Ten quantum particles joined as two 4-cliques linked through 2 particles: bounds from springs

Ten distinguishable particles of mass 1 move in the three-dimensional continuum at zero total momentum. They are bonded along 1–2, 1–3, 1–4, 2–3, 2–4, 3–4, 4–5, 5–6, 6–7, 7–8, 7–9, 7–10, 8–9, 8–10, 9–10, and H = Σpᵢ²/2mᵢ + Σ_bonds v(r), with ħ = 1. Bound the ground-state energy E for v = ln r and v = r.

Bounds are rounded outwards (lower ones down, upper ones up), and the constants in their formulas in the safe direction; error margins can move even an exact value by one in its last digit. Percentages come from the printed numbers.

If the kinetic energy is at least Σap², with each p conjugate to its bond, then E is at least the sum of the lowest levels e(a) of ap² + v. The naive split divides each particle's 1/2m equally among its bonds. Any springs kr²/2 on the bonds give a split that wastes nothing: if their ground state has ⟨r²⟩ = (3/2)D on a bond, then a = kD²/2 and p = Σₗ⟨rₗ·r⟩pₗ/⟨r²⟩ (optimized Hall–Post). In the tables D, a and e are rounded down in turn, and sums count each bond of a row. For k = 1 the normal modes' z = ω² solve (z − 1)(z − 4)⁴(z − 5)(z³ − 8z² + 15z − 2) = 0, and are 0.144, 1, 2.68, 4, 4, 4, 4, 5, 5.18, so Σω = ΣD ≈ 15.53.
bonds | naive a | D | a
1–2, 1–3, 2–3, 8–9, 8–10, 9–10 | 1/6 + 1/6 = 1/3 | 0.999999 | 0.499999
1–4, 2–4, 3–4, 7–8, 7–9, 7–10 | 1/6 + 1/8 = 7/24 | 0.972087 | 0.472476
4–5, 6–7 | 1/8 + 1/4 = 3/8 | 1.215263 | 0.738432
5–6 | 1/4 + 1/4 = 1/2 | 1.264752 | 0.799798

For v = ln r, scaling gives e(a) ≥ 1.04433 + (ln a)/2. The best springs obey k ∝ 1/D, solved by iteration (0.1 s) and rounded.
bond | naive e | e at k = 1 | tuned k | D | a | e
1–2 (×6) | 0.4950 | 0.6977 | 0.97 | 1.01144 | 0.49616 | 0.6939
1–4 (×6) | 0.4282 | 0.6694 | 1 | 0.98274 | 0.48288 | 0.6803
4–5 (×2) | 0.5539 | 0.8927 | 0.67 | 1.46409 | 0.71809 | 0.8787
5–6 | 0.6977 | 0.9326 | 0.61 | 1.60412 | 0.78482 | 0.9231
Summing over bonds gives E ≥ 7.3447 (naive), 10.9206 (k = 1) and 10.9257 (tuned k). Parabolas α + 0.461 kr²/2 that touch v lie above it, so envelope theory gives Σα + (3/2)Σω ≤ −0.9533 + 22.0853 × √0.461, and E ≤ 14.0420. A Gaussian with variances sD has ⟨H⟩ ≤ 5.5214/s + 7.5 ln s + 6.0718, so E ≤ 11.2748 at s = 0.736. Write it as exp(−ρ²/4s). Any function of this hyperradius ρ sees at most −0.81799∇² + 15 ln ρ − 18.365 in 27 dimensions, the operator that reproduces those terms, so E ≤ 11.2290.
Thus 10.9257 ≤ E ≤ 11.2290. Relative to ⟨T⟩ = 7.5, the three splits fall short by 52%, 4.1% and 4.0%, and the envelope misses by 38%. Tuning the springs closes 2% of the gap left at k = 1.

For v = r, scaling gives e(a) ≥ 2.3381 a^(1/3). The best springs obey k ∝ 1/√D, solved by iteration (0.1 s) and rounded.
bond | naive e | e at k = 1 | tuned k | D | a | e
1–2 (×6) | 1.621 | 1.85574 | 0.99 | 1.003771 | 0.498740 | 1.85419
1–4 (×6) | 1.550 | 1.82105 | 1 | 0.975903 | 0.476193 | 1.82581
4–5 (×2) | 1.686 | 2.11332 | 0.87 | 1.296696 | 0.731417 | 2.10661
5–6 | 1.855 | 2.17031 | 0.84 | 1.375197 | 0.794290 | 2.16532
Summing over bonds gives E ≥ 24.253 (naive), 28.45769 (k = 1) and 28.45854 (tuned k). Parabolas α + 0.774 kr²/2 that touch v lie above it, so envelope theory gives Σα + (3/2)Σω ≤ 10.046 + 22.844 × √0.774, and E ≤ 30.144. A Gaussian with variances sD has ⟨H⟩ ≤ 5.7110/s + 24.557 √s, so E ≤ 28.541 at s = 0.6. Functions of its hyperradius see at most −0.84608∇² + 4.7700 ρ in 27 dimensions, so E ≤ 28.529.
Thus 28.45854 ≤ E ≤ 28.529. Relative to the best upper bound, the three splits fall short by 15%, 0.25% and 0.25%, and the envelope misses by 5.7%. Tuning the springs closes 1% of the gap left at k = 1.